Two bosons in a one-dimensional trap with a point barrier

Two identical bosons A of mass 1 move on a continuous line, each in a harmonic trap with ħ = ω = 1, at whose centre sits a fixed point barrier B. Pairs repel by gδ(x − x′), with g(AA) = 0.5 and g(AB) = 0.5. E is the third level of even parity.

Bounds are rounded outwards (lower ones down, upper ones up). Gaps come from the printed numbers.

In mass-scaled coordinates this is a plane oscillator, where a pair of reduced mass μ makes a δ line of strength γ = g√μ: 0.5√(1/2) = 0.35355 for AA and 0.5√1 = 0.50000 for AB. Each ordering fills a wedge of angle φ, with cos²φ = (1/2) × 1/1² = 1/2 (45.00°) for AAB and φ = 90° for ABA. Free levels are 1, 3, 3, 5, 5, 5, 7, 7, …, and hard cores on all three pairs give 3 + 180°/90.00° in ABA, so 3 ≤ E ≤ 5.

In the free states with (2, 0) and (0, 2) quanta along and across AA, √π V = 0.35355 × [[1, 0], [0, 1/2]] + 2 × 0.50000 × [[3/8, 3/8], [3/8, 3/8]] ≈ [[0.729, 0.375], [0.375, 0.552]], with eigenvalues 0.255 and 1.026, so first order estimates 3 + 1.026/√π = 3.579.

Weinstein weakens each line by letting it act on only n Hermite modes. With G their free resolvent, each negative eigenvalue of 1/γ + G(ε) is a level lifted above ε. Take ε = 3.24 and the mode exp(−x²/2), which leaves 2.74 for the motion across. On one line G = Γ(−1.12)/2Γ(−0.62) = −1.0706. Between lines √π G = Σⱼ C(2j, j) 4⁻ʲ cos²ʲφ/(2j + 1 − ε):
AA and AB: −1/2.24 − (1/4)/0.24 + (3/32)/1.76 + (5/128)/3.76 + (35/2048)/5.76 + …, so the whole series gives G = −0.8011
AB and the other AB: −1/2.24, so G = −0.2519.
On AA and the normalized sum of the AB modes (whose coupling to AA gains √2), 1/γ + G = [[2.8284 − 1.0706, −1.1329], [−1.1329, 2.0000 − 1.0706 − 0.2519]], with eigenvalues −0.037 and 2.47. Of three free levels under 3.24, two can stay, so E ≥ 3.24. At 3.29, [[1.971, −0.980], [−0.980, 0.896]] lifts zero of three, too few.

Rayleigh–Ritz with polynomials in each wedge's polar coordinates gives upper bounds. Gaps are relative to the shift from 3, about 0.504.
n | trial functions | lower | upper | gap | time
1 | 6 | 3.24 | 4.46 | 242% | 50 ms
2 | 15 | 3.491 | 3.517 | 5.2% | 60 ms
4 | 45 | 3.5023 | 3.5040 | 0.34% | 70 ms
8 | 91 | 3.50357 | 3.50397 | 0.079% | 0.099 s
16 | 191 | 3.50384 | 3.50397 | 0.026% | 0.20 s
32 | 305 | 3.503924 | 3.503964 | 0.0079% | 0.51 s
So 3.503924 ≤ E ≤ 3.503964. Eight modes give 3.368 without AA (whose trial ⟨V⟩ is 0.121) and 3.174 without AB (whose trial ⟨V⟩ is 0.311).

The same methods enclose the other low levels of this symmetry.
level | free | bounds (lower at n = 8) | all cores hard
lowest | 1 | [1.61462, 1.61487] | 1 + 180°/90.00° ≈ 3.000 in ABA
second | 3 | [3.136956, 3.136965] | 1 + 180°/45.00° ≈ 5.000 in AAB
fourth | 5 | [5.118930, 5.118945] | 3 + 180°/45.00° ≈ 7.000 in AAB
fifth | 5 | [5.383933, 5.383965] | 5 + 180°/90.00° ≈ 7.000 in ABA
sixth | 5 | [5.44563, 5.44613] | 1 + 540°/90.00° ≈ 7.000 in ABA

Scaling all couplings:
g(AA), g(AB) | lower at n = 16 | upper
0.05, 0.05 | 3.0570976 | 3.0570979
0.25, 0.25 | 3.270387 | 3.270408
1, 1 | 3.87127 | 3.87175
5, 5 | 4.72355 | 4.72443